One electron on the bare nuclei of C₂H₃F₃ (SMILES CC(F)(F)F)

The 8 nuclei of C₂H₃F₃ are fixed by this idealized Z-matrix, in bohr and degrees:
C1
C2 C1 2.85
F3 C2 2.55 C1 111
F4 C2 2.55 C1 111 F3 120
F5 C2 2.55 C1 111 F3 −120
H6 C1 2.05 C2 111 F3 60
H7 C1 2.05 C2 111 F3 −60
H8 C1 2.05 C2 111 F3 180
One nonrelativistic electron in ℝ³ has H = −½Δ − Σ Zᵢ/rᵢ in atomic units. We enclose the deepest levels of this ion, C₂H₃F₃⁴¹⁺.

Bounds are rounded outwards (lower ones down, upper ones up). Percentages come from the printed numbers.

Near a nucleus Z, the other 7 attract by Φ + U₁ + U₂ + …, where the multipole Uₗ has the angular mean square (Mₗrˡ)²/(2l+1), so M₁ is the field. Its 1s level should be near e = −Z²/2 − Φ. Distances are shown rounded, but all sums use them unrounded.
F3, F4 and F5: Φ = 6/4.45 + 6/2.55 + 2×9/4.12 + 2×1/5.001 + 1/6.22 ≈ 8.626, so e ≈ −49.126. The fields at F3, 0.92 from C2, 0.53 from F4, 0.53 from F5, 0.30 from C1 and 3 more, combine to M₁ = 2.09; M₂ = 0.522 and M₃ = 0.150.

Cutting space into disjoint balls and their exterior, with Neumann conditions, lowers every level. For a nucleus alone in a ball of radius d, the slopes of hydrogen's regular s and p solutions at Zd give floors, in units of Z²: F (d = 1.1) has its first two levels above −0.501×81 and −0.142×81; C (d = 0.7) has no level under −0.522×36; H (d = 0.6) has no level under −2.557. In C2's ball the others attract by at most Σ Z/(distance − 0.7) ≈ 6/2.15 + 3×9/1.85 + 3×1/3.36, which rounds up to 18.3. The exterior's potential is harmonic, so it is lowest on some ball's surface. For each ball, here are that attraction, the floors under its first two levels, and the floor under the potential on its surface.
ball | others | first | second | surface
C1 | 12.3 | −31.1 | – | −20.9
C2 | 18.3 | −37.1 | – | −26.9
F3, F4, F5 | 12.6 | −53.2 | −24.2 | −20.8
H6 (the worst H) | 12.3 | −14.9 | – | −14.0
So at most 3 levels lie under ρ = −37.1, set by C2's first level, and the ground energy is at least −53.2, against −882 for the united atom. The balls tried give no ρ a full hartree above the 1s levels of C, so those aren't enclosed.

With that count, Temple's lower bound lies about σ²/(−37.1 − e) under the energy of a trial function with variance σ². A plain 1s has σ² ≈ M₁²/Z² + 9M₂²/2Z⁴ + 45M₃²/Z⁶. The factor 1 + Σ Uₗ(1/(lZ²) + r/((l+1)Z)), over l ≤ L, cancels those multipoles and gains about 9M₁²/4Z⁴ + 15M₂²/2Z⁶ + 525M₃²/8Z⁸.
F3, F4 and F5: σ² ≈ 2.09²/81 + 0.522²/1458 + 0.150²/11810 ≈ 0.054, and with every remainder bounded it is at most 0.055, costing 0.055/12.0 = 0.0046. Polarizing gains 0.0015 + 3.8×10⁻⁶ + 3.4×10⁻⁸, and leaves σ² ≤ 0.00028, 2.0×10⁻⁵, 1.8×10⁻⁵ for L = 1, 2, 3.

Lehmann's method treats the 3 functions together: if (H−λ)(H−ρ) is negative on the span of m of them, m levels lie between λ and ρ. Terms between sites are bounded by Cauchy–Schwarz. This and Ritz's upper bounds take 0.3 s of interval arithmetic. The table has each level's enclosure without polarization, its widths before rounding as L grows, and the best enclosure.
level | near | L=0 | widths at L=1, 2, 3 | best | width/Φ
1 | F3/F4/F5 | [−49.1308, −49.1262] | 2×10⁻⁵, 1×10⁻⁶, 1×10⁻⁶ | [−49.127766, −49.127764] | 2×10⁻⁵%
2 | F3/F4/F5 | [−49.1308, −49.1262] | 2×10⁻⁵, 1×10⁻⁶, 1×10⁻⁶ | [−49.127766, −49.127764] | 2×10⁻⁵%
3 | F3/F4/F5 | [−49.1308, −49.1262] | 2×10⁻⁵, 1×10⁻⁶, 1×10⁻⁶ | [−49.127766, −49.127764] | 2×10⁻⁵%

F4 and F5, 4.12 apart, have an element of H − e of at most 2×10⁻⁹ between their functions. Levels 2 and 3 aren't resolved, and differ by at most 2.0×10⁻⁶. The balls' −53.2 was 8.3% too low.